Cutting an 11-site piece of the triangular lattice into fragments: lower bounds in the Hubbard model

The sites, with one orbital each, lie on a triangular grid:

   1       2   3
 4   5   6   7   8
       9  10
            11

The 17 nearest-neighbour bonds are 2–3, 4–5–6–7–8, 9–10–11, 1–4, 1–5, 2–6, 2–7, 3–7, 3–8, 5–9, 6–9, 6–10 and 7–10. The Hamiltonian is H = −t Σ hᵢⱼ + U Σ nᵢ↑nᵢ↓, where hᵢⱼ = Σσ (c†ᵢσ cⱼσ + h.c.) hops along a bond. Here t = −1 and U = 8, so energies are in units of |t|.

We bound E₀, the lowest energy of this finite lattice model with 11 electrons, using interacting pieces of at most six sites.

Bounds are rounded outwards (lower ones down, upper ones up), unless marked “about”. Gaps and percentages come from the printed numbers.

From above, the best determinant found gives −3.193 and a Lanczos vector of spin 1/2 over 213,444 determinants gives E₀ ≤ −4.104, with a hopping energy of −7.76. For a lower bound, put xᵢ = nᵢ − 1 and qᵢ = xᵢ²/2. Since Σxᵢ = 0, the on-site terms equal 8Σqᵢ, and any multiple μΣxᵢ can be subtracted. If H is cut into pieces, E₀ is at least the sum of their lowest eigenvalues, each taken over all electron numbers N and spins S (Anderson's bound).

Start with the stars (a site and its neighbours). A piece that lies inside a larger one is dropped. Each term is shared equally among those of the four pieces that contain it. Here μ = 0.

piece | how many | N, S | energy ≥
h₁₄ + h₁₅ + h₄₅ + (1/2)(h₅₆ + h₅₉) + (1/3)h₆₉ + 8(q₁ + q₄) + 4q₅ + 2q₆ + (8/3)q₉ | 1 | 5, 1/2 | −1.264
h₂₃ + h₃₇ + h₃₈ + h₇₈ + (1/2)(h₂₆ + h₂₇) + (1/3)(h₆₇ + h₆,₁₀ + h₇,₁₀) + 4q₂ + 8(q₃ + q₈) + 2q₆ + (8/3)(q₇ + q₁₀) | 1 | 6, 0 | −1.950
(1/2)(h₂₆ + h₂₇ + h₅₆ + h₅₉ + h₉,₁₀) + (1/3)(h₆₇ + h₆₉ + h₆,₁₀ + h₇,₁₀) + 4(q₂ + q₅) + 2q₆ + (8/3)(q₇ + q₉ + q₁₀) | 1 | 6, 0 | −1.253
(1/3)(h₆₇ + h₆₉ + h₆,₁₀ + h₇,₁₀) + (1/2)h₉,₁₀ + h₁₀,₁₁ + 2q₆ + (8/3)(q₇ + q₉ + q₁₀) + 8q₁₁ | 1 | 5, 1/2 | −1.104

So E₀ ≥ −1.264 − 1.950 − 1.253 − 1.104 = −5.571. The pieces' ground states disagree: ⟨h₂₇⟩ is −0.84 in {2, 5, 6, 7, 9, 10} but −0.06 in {2, 3, 6, 7, 8, 10} (the symmetry-averaged trial state has −0.36), and ⟨q₇⟩ is 0.032 in {6, 7, 9, 10, 11} but 0.081 in {2, 3, 6, 7, 8, 10} (the trial state has 0.049). Moving a little of a term to the piece where it contributes the higher energy raises the sum.

The next table tunes the shares, then adds a free-electron piece that spans the whole graph (its minimum is −Σ|one-electron levels|), and then lets overlapping pieces trade terms Sᵢ·Sⱼ, xᵢxⱼ and longer hops that cancel in the sum. Each entry has its own tuned μ. A linking piece is a bond that those rings miss, with its neighbours if that makes at most six.

pieces | how many | sites in each | equal | tuned | free piece | trades | gap/hopping energy | seconds
bonds | 17 | 2 | −18.910 | −18.514 | −12.127 | −12.127 | 103% | 2.0
stars | 4 | 5–6 | −5.566 | −4.547 | −4.547 | −4.449 | 4.4% | 8.5
connected triples | 30 | 3 | −10.836 | −7.219 | −7.219 | −7.042 | 38% | 6.6
connected sets of four | 52 | 4 | −10.423 | −5.460 | −5.460 | −5.268 | 15% | 98
fused triangles (joined in pairs where they share a bond) with linking pieces | 6 | 3–5 | −6.689 | −5.572 | −5.572 | −5.391 | 17% | 2.5

For the stars, the three steps remove 70%, 0% and 7% of the equal shares' gap. Without the free piece, the tuned bonds do worse than simply dropping U, which gives about −15.66.

Here is a whole certificate on the stars, with the shares from the column “tuned” rounded. Here μ = −0.38. A piece's slack is its mean in the trial state less its bound.

piece | copies | N, S | energy ≥ | slack
h₁₄ + h₁₅ + h₄₅ + 0.29h₅₆ + 0.33h₅₉ + 0.08h₆₉ + 8(q₁ + q₄) + 5.39q₅ − 0.01q₆ + 0.8q₉ + 0.38(x₁ + x₄) − 0.02x₅ + 0.03x₆ + 0.04x₉ | 1 | 5, 1/2 | −0.986 | 0.059
h₂₃ + h₃₇ + h₃₈ + h₇₈ + 0.6h₂₆ + 0.94h₂₇ + 0.63h₆₇ + 0.09h₆,₁₀ + 0.33h₇,₁₀ + 7.23q₂ + 8(q₃ + q₈) + 1.51q₆ + 6.97q₇ − 0.06q₁₀ + 0.37x₂ + 0.38(x₃ + x₈) + 0.17x₆ + 0.04x₇ + 0.01x₁₀ | 1 | 7, 1/2 | −1.647 | 0.099
0.4h₂₆ + 0.06h₂₇ + 0.71h₅₆ + 0.67h₅₉ + 0.28h₆₇ + 0.84h₆₉ + 0.53h₆,₁₀ + 0.11h₇,₁₀ + 0.48h₉,₁₀ + 0.77q₂ + 2.61q₅ + 6.48q₆ + 0.44q₇ + 6.56q₉ + 0.95q₁₀ + 0.01x₂ + 0.4x₅ + 0.16x₆ + 0.18x₇ + 0.21x₉ + 0.31x₁₀ | 1 | 6, 0 | −1.071 | 0.169
0.09h₆₇ + 0.08h₆₉ + 0.38h₆,₁₀ + 0.56h₇,₁₀ + 0.52h₉,₁₀ + h₁₀,₁₁ + 0.02q₆ + 0.59q₇ + 0.64q₉ + 7.11q₁₀ + 8q₁₁ + 0.02x₆ + 0.16x₇ + 0.13x₉ + 0.06x₁₀ + 0.38x₁₁ | 1 | 5, 1/2 | −0.852 | 0.124

So E₀ ≥ −0.986 − 1.647 − 1.071 − 0.852 = −4.556. The slacks add up to 0.451, which is this certificate's gap up to rounding, and 37% of that lies in the piece on {2, 5, 6, 7, 9, 10}. The best entry in the table of all the cuts gives −4.449 ≤ E₀ ≤ −4.104.